Anharmonic zero-point energy of dibromofluoroamine

In dimensionless normal coordinates q ∈ ℝ⁶, without rotational and Coriolis terms, model dibromofluoroamine (SMILES FN(Br)Br) by H = Σωᵢ(pᵢ² + qᵢ²)/2 + V₃ + V₄ + 0.08Σqᵢ⁶, with pᵢ = −i∂ᵢ. In cm⁻¹, ω₁ = 847 (N–F stretch), ω₂ = 615 (N–Br stretch), ω₃ = 535 (mixed), ω₄ = 332 (bend), ω₅ = 272 (mixed) and ω₆ = 165 (bend), and

V₃ = −64q₁³ − 25q₁²q₃ + 20q₁q₃² + 51q₂²q₃ − 23(q₂²q₄ + q₂q₄q₅) − 13q₂²q₆ + 41q₂q₃q₅ − 16q₂q₅q₆ − 12q₃²q₄ − 8.9q₃²q₆ + 10q₃q₄q₆ − 5.3q₄³ − 22q₄q₅² − 3q₆³,
V₄ = 6.7q₁⁴ − 5.9q₁²q₂² − 6.5q₁²q₃² − 1.6q₁²q₄² − 2.8q₁²q₅² − 0.23q₁²q₆² + 0.29q₂⁴ + 3.9q₂²q₃² + 1.4q₂²q₄² + 0.77q₂²q₅² − 0.5q₂²q₆² − 0.8q₃⁴ + 2.5q₃²q₅² + 1.3q₄²q₅² − 0.4q₄²q₆² − 0.2q₅⁴ − 0.12q₅²q₆² − 0.038q₆⁴.

These are the leading terms, rounded, of a fit to B3LYP/def2-TZVPP gradients, and the sextic wall is added by hand. Bound the lowest eigenvalue E. All claims are about this model, not about experiment.

Bounds, including any figure marked "at least", are rounded outwards (lower ones down, upper ones up), and the threshold for t is rounded up. Widths and percentages come from the printed numbers.

The wall is needed. Without it, the potential along q = t(0, 0, 0, 0, 0, 1) is 82.5t² − 3t³ − 0.038t⁴, negative beyond t = 21.6, so a wave packet moved out there has arbitrarily low energy.

The harmonic ground state has energy 1383, plus ¾(6.7 + 0.29 − 0.8 − 0.2 − 0.038) + ¼(−5.9 − 6.5 − 1.6 − 2.8 − 0.23 + 3.9 + 1.4 + 0.77 − 0.5 + 2.5 + 1.3 − 0.4 − 0.12) = 2.419 from V₄ and 0.9 from the wall. So E ≤ 1386.319. At second order, V₃'s mean slopes lower this by 86²/1694 + 13²/1070 + 36.45²/664 + 15.45²/330 = 7.248, and its three-quantum states by 2.274 (1.209 from q₁³). The result, 1376.797, is no bound.

For polynomials Wᵢ(q), ‖(∂ᵢ + Wᵢ)ψ‖² ≥ 0 says that pᵢ² ≥ ∂ᵢWᵢ − Wᵢ². So E ≥ L if the potential plus Σωᵢ(∂ᵢWᵢ − Wᵢ²)/2 − L is a sum of squares. A semidefinite program finds W and Gram matrices of sizes 50 and 34, which are then made exact and checked. The slack is the distance from L to the best upper bound, 1376.888, relative to the 9.43 by which the harmonic state lies above that.

terms in Wᵢ | coefficients | L | slack | time
linear | 24 | 973.3 | 4280% | 1.2 s
linear, and qᵢ², qᵢ³ | 34 | 1242.4 | 1430% | 900 ms
any quadratic (without qᵢ³) | 92 | 1342.2 | 368% | 1.1 s
cubic in qᵢ and one other mode | 132 | 1353.0 | 253% | 1.2 s
any cubic | 268 | 1376.16 | 7.7% | 3.8 s

Ritz's method gives E ≤ 1379.16 with up to 2 quanta (28 states), 1376.901 with up to 4 quanta (210 states), 1376.889 with up to 6 quanta (924 states) and 1376.888 with up to 10 quanta (8008 states).

The last certificate's largest terms are

W₁ ≈ 0.997q₁ − 0.075q₁² − 0.069 − 0.018q₁q₃
W₂ ≈ 0.997q₂ + 0.058q₂q₃ − 0.029q₂q₄ + 0.029q₃q₅
W₃ ≈ 0.998q₃ + 0.029q₂² + 0.028q₂q₅ + 0.02q₁q₃
W₄ ≈ q₄ − 0.077 − 0.026q₅² − 0.018q₂q₅
W₅ ≈ 0.997q₅ − 0.049q₄q₅ + 0.03q₂q₃ − 0.019q₂q₄
W₆ ≈ 0.999q₆ − 0.082 − 0.018q₆² − 0.01q₂q₅

To first order, −64q₁³ calls for 3·(−64)/2541 = −0.076 as the coefficient of q₁² in W₁; the optimum has −0.075. The dual program is a relaxation: it minimizes the energy over moments of q that obey just these inequalities. The next table gives the fall in L when one Wᵢ alone is kept linear, and uncertified moments for linear W / cubic W / the best Ritz state.

mode | loss | ⟨q⟩ | ⟨q²⟩ | ⟨q⁴⟩
1 (847) | 71 | 0.052 / 0.102 / 0.101 | 0.722 / 0.521 / 0.519 | 17.27 / 0.74 / 0.83
2 (615) | 33 | 0 | 0.840 / 0.506 / 0.506 | 25.96 / 0.78 / 0.77
3 (535) | 7.0 | −0.032 / −0.025 / −0.025 | 0.806 / 0.505 / 0.504 | 15.66 / 0.77 / 0.76
4 (332) | 4.6 | 0.111 / 0.111 / 0.111 | 0.830 / 0.515 / 0.515 | 12.85 / 0.80 / 0.80
5 (272) | 1.1 | 0 | 0.899 / 0.506 / 0.505 | 17.94 / 0.77 / 0.77
6 (165) | 2.1 | 0.092 / 0.096 / 0.095 | 0.838 / 0.514 / 0.512 | 12.98 / 0.79 / 0.79

Of the first row's slack, the second row (one-mode terms) removes 67%, and the fourth (those and pairs of modes) 94%. For this model of dibromofluoroamine, 1376.16 ≤ E ≤ 1376.888, a width of 0.053% of E. The harmonic value 1383 is too high by at least 6.1, and the second-order one is not excluded. With the wall raised from 0.08, the same methods give [1377.4, 1378.9] (width 1.5) at 0.24 and [1381.4, 1385.2] (width 3.8) at 0.8.

Gaps and ratios use the printed bounds unless stated. Intermediate decimals and uncertified values are each rounded from full precision. The final lower bound is the row 'any cubic', and needs its whole certificate, not just the terms printed.